Handy–Bessis bounds for the potential 2/r⁸ − 3/r (three dimensions, ℓ = 0)

A particle in three dimensions has H = ½p² + V(r), with V = 2/r⁸ − 3/r and ħ = m = 1. Its angular momentum is ℓ = 0. The continuous spectrum starts at 0. Bound the lowest level of this sector, E₀.

Bounds, including derived ones, are rounded outwards (lower ones down, upper ones up). Widths and widening factors come from the printed numbers.

The reduced radial function u obeys −0.5u″ + Uu = Eu, with U = V, and vanishes at the origin faster than any power. The lowest state has no node, so μₜ = ∫rᵗu dr are the moments of a positive measure. For a test function h, (H − E)h = R with
  R = −0.5h″ + (−3r⁻¹ + 2r⁻⁸ − E)h.
At E = E₀, ∫Ru dr = 0. Taking h = rᵗ for any integer t gives
  −Eμₜ − 3μₜ₋₁ − 0.5t(t − 1)μₜ₋₂ + 2μₜ₋₈ = 0
With μ₀ = 1, in terms of E, μ₁, μ₋₁, μ₋₂, μ₋₃ and μ₋₄,
  μ₋₈ = 0.5E + 1.5μ₋₁
  μ₋₉ = 0.5Eμ₋₁ + 1.5μ₋₂ + 0.5μ₋₃
  μ₋₇ = 1.5 + 0.5Eμ₁
  μ₋₁₀ = 0.5Eμ₋₂ + 1.5μ₋₃ + 1.5μ₋₄

Their Hankel matrix must be positive, also when weighted by r. Where that fails, some h has R > 0, which the integral above forbids at E₀. At E = −1.07,
  h = r⁷ − 60r⁶ + 1600r⁵ − 21000r⁴ + 148000r³ − 567600r² + 1100000r − 842800 + 221000r⁻¹
  h″ = 42r⁵ − 1800r⁴ + 32000r³ − 252000r² + 888000r − 1135200 + 442000r⁻³
  R = 1.07r⁷ − 67.2r⁶ + 1871r⁵ − 26370r⁴ + 205360r³ − 925332r² + 2435800r − 3634196 + 2764872r⁻¹ − 663120r⁻² − 217800r⁻³ − 42000r⁻⁴ + 296000r⁻⁵ − 1135200r⁻⁶ + 2200000r⁻⁷ − 1685600r⁻⁸ + 442000r⁻⁹
R is positive for r > 0, with minimum 42 at r ≈ 3.67. As h > 0 too, the local energy E + R/h exceeds E, and E₀ > −1.07 (Barta).
At E = −0.7,
  h = r⁷ − 40r⁶ + 640r⁵ − 5150r⁴ + 21500r³ − 41000r² + 21000r − 300 + 1000r⁻¹
  h″ = 42r⁵ − 1200r⁴ + 12800r³ − 61800r² + 129000r − 82000 + 2000r⁻³
  R = 0.7r⁷ − 31r⁶ + 547r⁵ − 4925r⁴ + 24100r³ − 62300r² + 73200r − 22210 + 1602r⁻¹ − 3080r⁻² + 280r⁻³ − 10300r⁻⁴ + 43000r⁻⁵ − 82000r⁻⁶ + 42000r⁻⁷ − 600r⁻⁸ + 2000r⁻⁹
R is positive for r > 0, with minimum 43 at r ≈ 3.54. Here h changes sign at r ≈ 0.842 and 4.78. Kept only where h < 0, so that hR < 0, the test function is a trial state of energy below E, so E₀ < −0.7.
The table has the best bounds found as more moments are used, each with an exactly checked h. Diagonalization guides the search for E. The interval's width is relative to the first excitation energy in this sector, E₁ − E₀ ≈ 0.553.

moments | matrix size | E₀ | width | seconds
r⁻⁵ to r³ | 5 | ≥ −4.29 | — | 0.02
r⁻⁶ to r⁴ | 6 | ≥ −1.74 | — | 0.02
r⁻⁷ to r⁵ | 7 | [−1.67, −0.31] | 2.5 | 0.05
r⁻⁸ to r⁶ | 8 | [−1.38, −0.39] | 1.8 | 0.05
r⁻⁹ to r⁷ | 9 | [−1.050, −0.76] | 0.52 | 0.05
r⁻¹¹ to r⁹ | 11 | [−1.016, −1.0066] | 0.017 | 0.08
r⁻¹³ to r¹¹ | 13 | [−1.0107, −1.0076] | 0.0056 | 0.1
r⁻¹⁵ to r¹³ | 15 | [−1.00975, −1.00950] | 4.5×10⁻⁴ | 0.2
r⁻¹⁷ to r¹⁵ | 17 | [−1.009635, −1.009593] | 7.6×10⁻⁵ | 0.3
r⁻²¹ to r¹⁹ | 21 | [−1.0096139, −1.00961310] | 1.4×10⁻⁶ | 0.6

With moments from r⁻¹¹ to r⁹: leaving out the matrix weighted by r widens the interval to [−1.08, −1.0053], by a factor of 7.9.

Let E* be the lowest level for ℓ = 1. With test functions h,
  R = −0.5h″ + (−3r⁻¹ + r⁻² + 2r⁻⁸ − E)h
  −Eμₜ − 3μₜ₋₁ − 0.5(t + 1)(t − 2)μₜ₋₂ + 2μₜ₋₈ = 0
  μ₋₈ = 0.5E + 1.5μ₋₁ − 0.5μ₋₂
  μ₋₉ = 0.5Eμ₋₁ + 1.5μ₋₂
  μ₋₇ = 1.5 + 0.5Eμ₁ − 0.5μ₋₁
At E = −1.1,
  h = r⁶ − 20r⁵ + 160r⁴ − 600r³ + 1000r² − 420r + 70
  h″ = 30r⁴ − 400r³ + 1920r² − 3600r + 2000
  R = 1.1r⁶ − 25r⁵ + 222r⁴ − 960r³ + 2100r² − 2262r + 1337 − 630r⁻¹ + 72r⁻² − 40r⁻³ + 320r⁻⁴ − 1200r⁻⁵ + 2000r⁻⁶ − 840r⁻⁷ + 140r⁻⁸
R is positive for r > 0, with minimum 5.9 at r ≈ 1.37. Also h > 0, so E* > −1.1.
Moments from r⁻²¹ to r¹⁹ put E* in [−0.78103006, −0.78102955], and E* − E₀ in [0.22858304, 0.22858435].